A quantum dot of 18 unit cubes in three layers

Layer 1:
· · · · · ·
· · · · · ·
· · · · · ·
· · · · · ·
A · · · · ·

Layer 2:
· · · · · B
· · C · D E
· · F G H ·
· I J K L ·
M N O · · ·

Layer 3:
· · · · · ·
· · · · · ·
· · · · P ·
· · · · Q R
· · · · · ·

Layers are stacked along z, with x to the right and y up the page. Bound the lowest eigenvalue λ of the continuum −∇² in the union of A to R, with ψ = 0 on its surface. Then bound the probabilities of some well-occupied cubes.

Bounds, including those on probabilities, are rounded outwards (lower ones down, upper ones up). Gaps and the probabilities' ranges come from the printed bounds.

Enlarging the dot lowers λ, so the enclosing 6×5×3 box gives λ ≥ π²(1/36 + 1/25 + 1/9) ≥ 1.765. The ball of the same volume 18, with a radius just under 1.6258, lies lower too (Faber–Krahn), so λ ≥ π²/1.6258² ≥ 3.733. Along a wall-to-wall chord of length ℓ, the kinetic energy is at least π²/ℓ² per unit probability. Summed over the axis-parallel chords through a point, 1/ℓ² is 1/16 + 1/9 + 1/4 = 61/144 in L; 1/9 + 1/9 + 1/4 = 17/36 in H; 1/4 + 1/4 + 1/4 = 3/4 in Q; 1/16 + 1/16 + 1 = 9/8 in J; 1/16 + 1/9 + 1 = 169/144 in F and O; 1/16 + 1/4 + 1 = 21/16 in I and K; and no less in A, B, C, D, E, G, M, N, P and R. So λ ≥ 61π²/144 ≥ 4.180.

A plane section, which costs at least its own lowest level (certified separately), can replace two of the chords. Each cube then pays for its section and for the chord normal to it.

normal | sections and their lower bounds | a cheapest cube | λ ≥
x | DHLPQ 4.69; CFJO 10.48; AM, BE, GK, IN 12.33; R 19.73 | L: 4.69 + π²/16 | 5.30
y | IJKLQR 8.50; AMNO, FGHP 9.35; DE 12.33; B, C 19.73 | J: 8.50 + π²/16 | 9.11
z | BCDEFGHIJKLMNO 3.03; PQR 9.58; A 19.73 | H: 3.03 + π²/4 | 5.49

The inscribed 3×2×1 box FGHJKL gives λ ≤ 49π²/36 ≤ 13.44. A better trial state mixes the normalized ground states of three boxes, each extended by zero: u₁ on FGHJKL (3×2×1, level 13.44), u₂ on HLPQ (1×2×2, level 14.81) and u₃ on IJNO (2×2×1, level 14.81). Where they overlap, (∫uᵢuⱼ, ∫∇uᵢ·∇uⱼ) is (0.214, 1.30) for u₁u₂; (0.0593, 0.233) for u₁u₃. These are rounded to the safe side, and ψ = 5u₁ + 3u₂ + u₃ has ∫ψ² ≥ 42.013 and ∫|∇ψ|² ≤ 525.43, so λ ≤ 12.51.

Hersch's method gives each shared face its own number p, and adds p∫ψ² over that face to the energy on one side and −p∫ψ² on the other, which changes nothing in total. Each cube then separates into intervals with these Robin coefficients at their ends (∞ at walls), and λ is at least the lowest cube's level. The table gives each interval's two coefficients and its ground state, with rounded constants and coordinates measured within the cube, and adds up the exact levels, each rounded down.

cube | x ends: ground state | y | z | level ≥
A | (∞, ∞): sin(πx) | (∞, ∞): sin(πy) | (∞, −3): sinh(2.98z) | 9.86 + 9.86 − 8.91 = 10.81
B | (∞, ∞): sin(πx) | (−3, ∞): sinh(2.98(1−y)) | (∞, ∞): sin(πz) | 9.86 − 8.91 + 9.86 = 10.81
C | (∞, ∞): sin(πx) | (−3, ∞): sinh(2.98(1−y)) | (∞, ∞): sin(πz) | 9.86 − 8.91 + 9.86 = 10.81
D | (∞, 2.3): sin(2.35x) | (−2.2, ∞): sinh(2.14(1−y)) | (∞, ∞): sin(πz) | 5.50 − 4.58 + 9.86 = 10.78
E | (−2.3, ∞): sinh(2.25(1−x)) | (∞, 3): sin(2.46y) | (∞, ∞): sin(πz) | −5.06 + 6.03 + 9.86 = 10.83
F | (∞, −1.1): sinh(0.553x) | (−0.3, 3): sin(0.958(1−y) + 0.31) | (∞, ∞): sin(πz) | −0.31 + 0.91 + 9.86 = 10.46
G | (1.1, −1.5): cosh(1.52x + 0.91) | (0.2, ∞): sin(1.69(1−y)) | (∞, ∞): sin(πz) | −2.33 + 2.85 + 9.86 = 10.38
H | (1.5, ∞): sin(2.17(1−x)) | (−0.1, 2.2): sin(1.03(1−y) + 0.44) | (∞, 1.4): sin(2.15z) | 4.72 + 1.07 + 4.61 = 10.40
I | (∞, −1.7): sinh(1.55x) | (0.4, ∞): sin(1.79(1−y)) | (∞, ∞): sin(πz) | −2.42 + 3.20 + 9.86 = 10.64
J | (1.7, −1): sinh(0.905x + 0.59) | (2, 0.3): sin(1.25y + 0.56) | (∞, ∞): sin(πz) | −0.82 + 1.55 + 9.86 = 10.59
K | (1, −1.2): cosh(1.22x + 1.2) | (∞, −0.2): sin(1.43y) | (∞, ∞): sin(πz) | −1.50 + 2.05 + 9.86 = 10.41
L | (1.2, ∞): sin(2.09(1−x)) | (∞, 0.1): sin(1.63y) | (∞, 0.5): sin(1.84z) | 4.37 + 2.66 + 3.37 = 10.40
M | (∞, −2.3): sinh(2.25x) | (∞, ∞): sin(πy) | (3, ∞): sin(2.46(1−z)) | −5.06 + 9.86 + 6.03 = 10.83
N | (2.3, −1.1): sinh(0.983x + 0.46) | (∞, −0.4): sin(1.26y) | (∞, ∞): sin(πz) | −0.97 + 1.59 + 9.86 = 10.48
O | (1.1, ∞): sin(2.06(1−x)) | (∞, −2): sinh(1.92y) | (∞, ∞): sin(πz) | 4.24 − 3.67 + 9.86 = 10.43
P | (∞, ∞): sin(πx) | (−0.3, ∞): sin(1.35(1−y)) | (−1.4, ∞): sinh(1.14(1−z)) | 9.86 + 1.82 − 1.31 = 10.37
Q | (∞, 3): sin(2.46x) | (∞, 0.3): sin(1.74y) | (−0.5, ∞): sin(1.17(1−z)) | 6.03 + 3.03 + 1.35 = 10.41
R | (−3, ∞): sinh(2.98(1−x)) | (∞, ∞): sin(πy) | (∞, ∞): sin(πz) | −8.91 + 9.86 + 9.86 = 10.81

Hence λ ≥ 10.37, set by P, which beats the planes' 9.11. Subdividing tightens this. Each row below uses the optimal p on its grid for the lower bound, and Rayleigh–Ritz with piecewise triquadratic functions for the upper one. Graded parts grow as 1:3:5 from both ends.

parts per side | numbers p | functions | lower | upper | gap/upper | time
1 | 21 | 43 | 10.43 | 11.81 | 12% | 8 ms
2 equal | 300 | 687 | 10.83 | 11.61 | 6.7% | 30 ms
4 equal | 2928 | 7231 | 11.16 | 11.52 | 3.1% | 0.4 s
4 graded | 2928 | 7231 | 11.25 | 11.50 | 2.2% | 0.4 s
6 graded | 10476 | 26543 | 11.35 | 11.48 | 1.1% | 3.4 s

Add a potential ±v where the ground state has probability P. As a trial state it gives λ(±v) ≤ λ ± vP, so with λ ≤ 11.48, Hersch's lower bounds on λ(+v) and λ(−v) confine P.

place | v | λ(+v) ≥ | λ(−v) ≥ | proved range of P | best trial state
H | 2 | 11.75 | 10.57 | 13.5% to 45.5% | 29.3%
L | 5 | 12.11 | 9.60 | 12.6% to 37.6% | 24.1%
G | 5 | 11.65 | 10.25 | 3.4% to 24.6% | 12.2%